Moment hierarchy for a compass-type model on the kagome lattice with centred hexagons, K = (1, 1, 1)

Spins 1/2 with Pauli matrices σ = (X, Y, Z) sit on the infinite kagome lattice with centred hexagons. Its 2D cell has four sites (A1 to A3, B), and A2(0,1) is A2 shifted by (0,1) cells. Each cell's twelve bonds form three symmetry classes:
class 1, K₁ = 1: x-bonds A1–A2, A1–A2(0,1), A1–A3, A1–A3(−1,1), A2–A3, A2–A3(−1,0) (making a connected net)
class 2, K₂ = 1: x-bonds A1–B, A2–B(−1,0), A3–B(0,−1) (spokes, making three-arm stars)
class 3, K₃ = 1: y-bonds A1–B(−1,0), A2–B(0,−1), A3–B (spokes, making three-arm stars)
H = Σ K σᵞᵢσᵞⱼ counts each bond once. Here γ is the bond's own axis. Bound the ground-state energy per site, e.

Bounds and proved ranges are rounded outwards (lower ends down, upper ends up). Gaps and percentages come from the printed numbers.

Let k₁, k₂, k₃ be the means of ⟨σᵞσᵞ⟩ over each class. Then e = 1.5 k₁ + 0.75 k₂ + 0.75 k₃. Squares give a first bound. Products are symmetrized, so that anticommuting strings cancel, and a string outside H is bounded by ±1.
Call A1 site 0 and A2, A3, A2(0,1), A3(−1,1), B, B(−1,0) sites 1 to 6, with T₁ = X₀X₁+X₀X₂+X₀X₃+X₀X₄, T₂ = X₀X₅ and T₃ = Y₀Y₆. For V = 2.5 + 0.6 T₁ + 0.5 T₂ + T₃,
  0 ≤ V² = 6.25 + 3T₁ + 2.5 T₂ + 5T₃ + 0.36 T₁² + 0.6 T₁T₂ + 1.2 T₁T₃ + 0.25 T₂² + T₂T₃ + T₃².
On average T₁ = 4k₁, T₂ = k₂, T₃ = k₃, T₁² ≤ 12 + 4k₁, T₁T₂ ≤ 4, T₁T₃ = 0, T₂² = 1, T₂T₃ = 0 and T₃² = 1, so 13.44 k₁ + 2.5 k₂ + 5k₃ ≥ −14.22.
Call B site 0 and A1, A2(1,0), A3(0,1), A3, A1(1,0), A2(0,1) sites 1 to 6, with T₁ = X₀X₁+X₀X₂+X₀X₃ and T₂ = Y₀Y₄+Y₀Y₅+Y₀Y₆. For V = 3.3 + T₁ + 0.4 T₂,
  0 ≤ V² = 10.89 + 6.6 T₁ + 2.64 T₂ + T₁² + 0.8 T₁T₂ + 0.16 T₂².
On average T₁ = 3k₂, T₂ = 3k₃, T₁² ≤ 9, T₁T₂ = 0 and T₂² ≤ 9, so 19.8 k₂ + 7.92 k₃ ≥ −21.33.
Multiplying by 0.1116 and 0.02379 and adding gives e ≥ −2.0944 + R, with the remainder R = 0.0001 k₁ − 0.00005 k₂ + 0.00359 k₃ (rounded away from zero). Since k₁ ≥ −1, k₂ ≤ 1 and k₃ ≥ −1, R ≥ −0.00374. So e ≥ −2.0982.

Any state bounds e from above. These repeat a unit along the given cell vectors, perhaps with commuting or disjoint gates on top, so that interval arithmetic can evaluate them on the infinite lattice.
optimized unit | repeated by | e ≤
eight unentangled spins | (1,0) (1,−2) | −1.25 + 10⁻⁶
eight spins with 24 commuting gates exp(−iθSᶻSᶻ), one a bond, in local axes | (1,0) (1,−2) | −1.3239
one 12-site cluster | (1,1) (1,−2) | −1.3048
one 16-site cluster joined by three 4-site gates | (2,−2) (1,1) | −1.3252

The matrix ⟨P†Q⟩ over any list of operators is positive semidefinite in every state. A ground state averaged over symmetries keeps its energy, so entries can be equated under translations and 6 point operations, and many vanish or coincide by spin symmetries and time reversal. Optimizing over the remaining entries, or moments, is a semidefinite program, whose dual certificate is verified in interval arithmetic. Lists are centred on A1 and B, with 1 included, and reach is the sum of an operator's sites' distances from the centre, in bonds. For example, with A1, A2, B, B(−1,0) as sites 0 to 3, the matrix's real part includes
P \ Q | X₀ | X₁ | X₂ | iZ₀Y₃
X₀ | 1 | k₁ | k₂ | k₃
X₁ | k₁ | 1 | ⟨X₁X₂⟩ | 0
X₂ | k₂ | ⟨X₁X₂⟩ | 1 | 0
iZ₀Y₃ | k₃ | 0 | 0 | 1

rung | operators added (how many at each centre) | moments | e ≥ | relative gap to −1.3252 | uncertified k₁, k₂, k₃ | seconds
1 | X, Y, Z to reach 1 (21+21); H's own bond strings to reach 1 (6+6) | 13 | −1.7040 | 29% | −0.45, −0.87, −0.50 | <0.1
2 | X, Y, Z to reach 3 (111+111); H's own bond strings to reach 4 (42+42) | 181 | −1.5318 | 16% | −0.33, −0.76, −0.62 | 0.1
3 | other Pauli strings on bonds to reach 4 (336+336) | 430 | −1.4279 | 7.7% | −0.33, −0.73, −0.51 | 0.3
4 | products of spins two steps apart to reach 2 (189+189) | 1022 | −1.3880 | 4.7% | −0.33, −0.76, −0.43 | 0.9
5 | three-spin products to reach 2 (405+405) | 1212 | −1.3607 | 2.7% | −0.33, −0.81, −0.36 | 2
6 | H's own bond strings to reach 6 (90+90); other Pauli strings on bonds to reach 8 (1248+1248); products of spins two steps apart to reach 3 (405+405); three-spin products to reach 3 (1053+1053) | 4156 | −1.3476 | 1.7% | −0.32, −0.83, −0.32 | 32
Three-spin products live on connected triples.

Starting from rung 5's −1.3607, each group of operators is either dropped or extended by one shell, and the extensions' gains were used to choose rung 6:
operators | e ≥ if dropped | next reach (how many) | moments | e ≥ if extended
X, Y, Z | −1.3633 | 4 (183+183) | 1685 | −1.3606
H's own bond strings | −1.3621 | 5 (72+72) | 1572 | −1.3582
other Pauli strings on bonds | −1.3689 | 5 (576+576) | 1470 | −1.3585
products of spins two steps apart | −1.3665 | 3 (405+405) | 1767 | −1.3574
three-spin products | −1.3880 | 3 (1053+1053) | 2052 | −1.3515
Dropping three-spin products costs most, 0.0273 or 77% of that rung's gap. Of the extensions that were run, that of three-spin products gains most, 0.0092 or 26% of that rung's gap. Adding other Pauli strings on bonds gained 0.1039 at first, but only 0.0082 of that is lost by dropping them now.

Rung 6 raises the −2.0982 worked out above to −1.3476, with a separate certificate that isn't printed. So −1.3476 ≤ e ≤ −1.3252, which is 0.0752 to 0.0976 below the unentangled state's −1.25. Diagonalizing 16 sites with periods (2,−2) (1,1) gives an uncertified −1.3333. Minimizing and maximizing a mean under rung 5 and e ≤ −1.3252 bounds it too.
symmetry-averaged mean | rung 6, uncertified | best trial state | proved range
k₁ | −0.324 | −0.322 | −0.334 to −0.288
k₂ | −0.833 | −0.915 | −0.964 to −0.574
k₃ | −0.317 | −0.207 | −0.575 to −0.140

At other values of K₃, rung 5 and a state with commuting gates, its repeating unit and angles chosen afresh for each row, give these bounds, beside the rung's uncertified means:
K₃ | e ≥ | e ≤ | relative gap | k₁ | k₂ | k₃
0.25 | −1.2553 | −1.2545 | 0.064% | −0.33 | −0.99 | −0.06
0.5 | −1.2725 | −1.2682 | 0.34% | −0.33 | −0.97 | −0.13
0.75 | −1.3059 | −1.2913 | 1.1% | −0.33 | −0.91 | −0.23
1.25 | −1.4396 | −1.3756 | 4.7% | −0.32 | −0.68 | −0.48
1.5 | −1.5410 | −1.4336 | 7.5% | −0.30 | −0.56 | −0.59
2 | −1.7954 | −1.6927 | 6.1% | −0.26 | −0.37 | −0.75